The magnetization curve of a spin-(1, ½) Heisenberg strip with two sites, one triangle and one square per cell

Each cell n ∈ ℤ has spins aₙ and bₙ of lengths 1 and ½ (ħ = 1), and

H = H₀ − h Sᶻ_total, with H₀ = Σₙ [aₙ·bₙ + aₙ·aₙ₊₁ + aₙ·bₙ₊₁ + bₙ·aₙ₊₂].

Bound M, the ground state's Sᶻ per cell, for h ≥ 0.

Bounds on energies, M and h are rounded outwards (lower ones down, upper ones up). Widths come from the printed bounds.

Let e(h) be the ground-state energy per cell. At h = 3.5, the translates of

K = −0.05 a₂·b₂ + 1.05 a₃·b₃ + 0.75 a₂·a₃ + 0.25 a₃·a₄ + a₂·b₃ + 0.85 b₁·a₃ + 0.15 b₂·a₄ − 1.15 aᶻ₂ − 2 aᶻ₃ − 0.35 aᶻ₄ − 1.35 bᶻ₁ − 0.25 bᶻ₂ − 1.9 bᶻ₃

add up to H. The lowest sectors of K begin at −3.659 for total Sᶻ = ½ (48 states), −3.838 for 3/2 (35), −3.889 for 5/2 (18) and −3.722 for 7/2 (6). So e(3.5) ≥ −3.889.

Below, L ≤ e comes in the same way from clusters of up to seven spins, with the best added operator that cancels between translates. These are separate certificates, which are not printed, and L(3.5) = −3.671 improves on the bound from K. A matrix-product state with ⟨H₀⟩ ≤ ε and magnetization m (both rounded safely) gives e ≤ U = ε − hm, rounded up. Reversing all spins shows that M ≥ 0 for h > 0. A ground state at h is a trial state at h′, so (h′ − h)M ≤ U(h) − L(h′), and the best h′ on each side gives the last column. A cluster certificate proves M = 1.5 for h > 5.690.

h | ε | m | U | L | proved M
0 | −2.2233 | 0 | −2.2233 | −2.354 | within ±0.24
0.5 | −2.2014 | 0.0874 | −2.2451 | −2.384 | 0 to 0.35
1 | −2.0612 | 0.2499 | −2.3111 | −2.463 | 0 to 0.47
1.5 | −1.9327 | 0.3458 | −2.4514 | −2.589 | 0.06 to 0.56
2 | −1.6616 | 0.5 | −2.6616 | −2.776 | 0.19 to 0.65
2.5 | −1.46 | 0.5835 | −2.9187 | −3.01 | 0.32 to 0.76
3 | −1.1232 | 0.7062 | −3.2418 | −3.308 | 0.46 to 0.86
3.5 | −0.7374 | 0.8248 | −3.6242 | −3.671 | 0.63 to 0.98
4 | −0.2754 | 0.948 | −4.0674 | −4.111 | 0.79 to 1.08
4.5 | 0.2873 | 1.0803 | −4.574 | −4.605 | 0.92 to 1.21
5 | 0.8801 | 1.2053 | −5.1464 | −5.178 | 1.08 to 1.31
5.5 | 1.4806 | 1.3195 | −5.7766 | −5.799 | 1.19 to 1.45
6 | 2.5 | 1.5 | −6.5 | −6.5 | 1.5

The trial magnetization rises at every step of this grid until it saturates.

At h = 3, the rows 2 and 3.5 give (−2.776 + 3.2418)/1 ≤ M ≤ (−3.2418 + 3.671)/0.5. That interval depends on the cluster (a run of sites in the order a₁, b₁, a₂, …) as follows.

best of up to three clusters of each length, by the sum of both L | L(2) | L(3.5) | M(3) | width, as a part of saturation | time
a₁…a₃ | −3.031 | −3.804 | 0.21 to 1.13 | 61% | 0.2 s
a₁…b₃ | −2.916 | −3.756 | 0.32 to 1.03 | 47% | 0.4 s
first table (up to 7 spins) | −2.776 | −3.671 | 0.46 to 0.86 | 27% | 4 s

The rounded table can't prove an exactly flat plateau, but it limits how wide one can be. A state of magnetization M has ⟨H₀⟩ ≥ L + hM for every row of the first table. To be a ground state it must lie at or below every trial energy, which is possible only between the fields listed here for chosen values of M.

M | ⟨H₀⟩ ≥ | lowest h | highest h
0 | −2.354 | 0 | (−2.0612 + 2.354)/0.2499 ≤ 1.18
1/2 | −1.76 | (−1.76 + 2.0612)/(0.5 − 0.2499) ≥ 1.20 | (−1.1232 + 1.76)/(0.7062 − 0.5) ≤ 3.09
1 | −0.105 | (−0.105 + 0.7374)/(1 − 0.8248) ≥ 3.60 | (0.8801 + 0.105)/(1.2053 − 1) ≤ 4.80